Valence bonds for a Heisenberg magnet on a graph of six sites and nine bonds

Site i has spin sᵢ and spin vector Sᵢ (ħ = 1). Enclose the lowest level E₀ of total spin 0, for
  (a) H = 3S₁·S₂ + S₁·S₃ + 3S₁·S₄ + 3S₂·S₄ + S₂·S₅ + 2S₃·S₅ + S₃·S₆ + S₄·S₅ + 2S₅·S₆, with all spins 1/2
  (b) H = 3S₁·S₂ + S₁·S₃ + 3S₁·S₄ + S₂·S₄ + 3S₂·S₅ + S₃·S₅ + 3S₃·S₆ + 3S₄·S₅ + S₅·S₆, with all spins 1/2
  (c) H = 3S₁·S₂ + 3S₁·S₃ + 3S₁·S₄ + S₂·S₄ + S₂·S₅ + 2S₃·S₅ + 3S₃·S₆ + S₄·S₅ + 3S₅·S₆, with all spins 1/2
  (d) H = S₁·S₂ + S₁·S₃ + S₁·S₄ + S₂·S₄ + S₂·S₅ + S₃·S₅ + S₃·S₆ + S₄·S₅ + S₅·S₆, with all spins 1/2

Bounds, including those on percentages, are rounded outwards (lower ones down, upper ones up). Percentages come from the rounded numbers as printed.

(a) Let (i j) be the singlet ↑ᵢ↓ⱼ − ↓ᵢ↑ⱼ. A basis is a = (1 2)(3 4)(5 6), b = (1 6)(2 3)(4 5), c = (1 2)(3 6)(4 5), d = (1 4)(2 3)(5 6), e = (1 6)(2 5)(3 4). The operator Tᵢⱼ = ½ − 2Sᵢ·Sⱼ is 1 minus the swap, and crossed bonds reduce by (1 3)(2 4) = (1 2)(3 4) + (1 4)(2 3). It turns a, b, c, d, e into
  T₁₂: 2a, −c, 2c, −a, −a
  T₁₃: a + d, b + c, b + c, a + d, −a − b − c − d
  T₁₄: −d, −d, a + b + c + d + e, 2d, a + b + c + d + e
  T₂₄: a + d, b + e, −a − b − d − e, a + d, b + e
  T₂₅: −e, −e, a + b + c + d + e, a + b + c + d + e, 2e
  T₃₅: a + c, b + e, a + c, −a − b − c − e, b + e
  T₃₆: −c, −c, 2c, a + b + c + d + e, a + b + c + d + e
  T₄₅: −c, 2b, 2c, −b, −b
  T₅₆: 2a, −d, −a, 2d, −a
Here H = 17/4 + K/2 with K = −3T₁₂ − T₁₃ − 3T₁₄ − 3T₂₄ − T₂₅ − 2T₃₅ − T₃₆ − T₄₅ − 2T₅₆, and
  Ka = −16a − d + e
  Kb = −8b + 3c + 5d − 4e
  Kc = −a − 2b − 17c − d − e
  Kd = −a + b − 16d
  Ke = 2a − 7b − 3c − 3d − 11e

The characteristic polynomial is x⁵ + 68x⁴ + 1786x³ + 22280x² + 127753x + 247940 = (x² + 32x + 253)(x³ + 36x² + 381x + 980). At x = −17 − u, x³ + 36x² + 381x + 980 is −(u³ + 15u² + 24u + 6), which has no zero for u ≥ 0. The lowest root is −16 − √3 ≈ −17.7321. Hence E₀ = −15/4 − √3/2 ≈ −4.6160. The best single pairing, (1 3)(2 4)(5 6), has −9/2, so resonance supplies about 2.5% of E₀.

(b) Here H = 19/4 + K/2 with K = −3T₁₂ − T₁₃ − 3T₁₄ − T₂₄ − 3T₂₅ − T₃₅ − 3T₃₆ − 3T₄₅ − T₅₆, and
  Ka = −11a + 5c + d + 3e
  Kb = −9b + 5c + 4d + e
  Kc = −5a − 6b − 26c − 5d − 5e
  Kd = −4a − 2b − 5c − 16d − 5e
  Ke = −a − 4b − 5c − 5d − 14e

The characteristic polynomial is x⁵ + 76x⁴ + 2222x³ + 31292x² + 211949x + 549664 = (x² + 28x + 193)(x³ + 48x² + 685x + 2848). At x = −25.56 − u, x³ + 48x² + 685x + 2848 is −(u³ + 28.68u² + 191.1808u + 0.242…), and at x = −25.55 it has the other sign, about 1.67. The factor x² + 28x + 193 first vanishes at −14 − √3 ≈ −15.73. So the lowest root lies between −25.56 and −25.55. Hence −8.03 ≤ E₀ ≤ −8.025. The best single pairing, (1 4)(2 5)(3 6), has −27/4, so resonance supplies between 15% and 16% of E₀.

(c) Here H = 5 + K/2 with K = −3T₁₂ − 3T₁₃ − 3T₁₄ − T₂₄ − T₂₅ − 2T₃₅ − 3T₃₆ − T₄₅ − 3T₅₆, and
  Ka = −18a + 2c − d + e
  Kb = −8b + 3c + 6d − 2e
  Kc = −2a − 6b − 23c − 3d − 3e
  Kd = −3a − b − 2c − 20d − 2e
  Ke = 3a − 5b − 3c − 3d − 11e

The characteristic polynomial is x⁵ + 80x⁴ + 2472x³ + 36500x² + 253176x + 639216 = (x² + 34x + 276)(x³ + 46x² + 632x + 2316). At x = −22.41 − u, x³ + 46x² + 632x + 2316 is −(u³ + 21.23u² + 76.9043u + 0.0309…), and at x = −22.4 it is 0.736. The factor x² + 34x + 276 first vanishes at −17 − √13 ≈ −20.61. So the lowest root lies between −22.41 and −22.4. Hence −6.205 ≤ E₀ ≤ −6.2. The best single pairing, (1 3)(2 4)(5 6), has −21/4, so resonance supplies between 15% and 16% of E₀.

(d) Here H = 9/4 + K/2 with K = −T₁₂ − T₁₃ − T₁₄ − T₂₄ − T₂₅ − T₃₅ − T₃₆ − T₄₅ − T₅₆, and
  Ka = −7a + c − d + e
  Kb = −5b + c + 2d − e
  Kc = −a − 2b − 10c − d − e
  Kd = −2a − c − 8d − e
  Ke = a − 2b − c − d − 6e

The characteristic polynomial is x⁵ + 36x⁴ + 506x³ + 3452x² + 11333x + 14112 = (x + 7)²(x + 9)(x² + 13x + 32). The lowest root is −13/2 − √41/2 ≈ −9.7016. Hence E₀ = −1 − √41/4 ≈ −2.6008. The best single pairing, (1 4)(2 5)(3 6), has −9/4, so resonance supplies about 13% of E₀.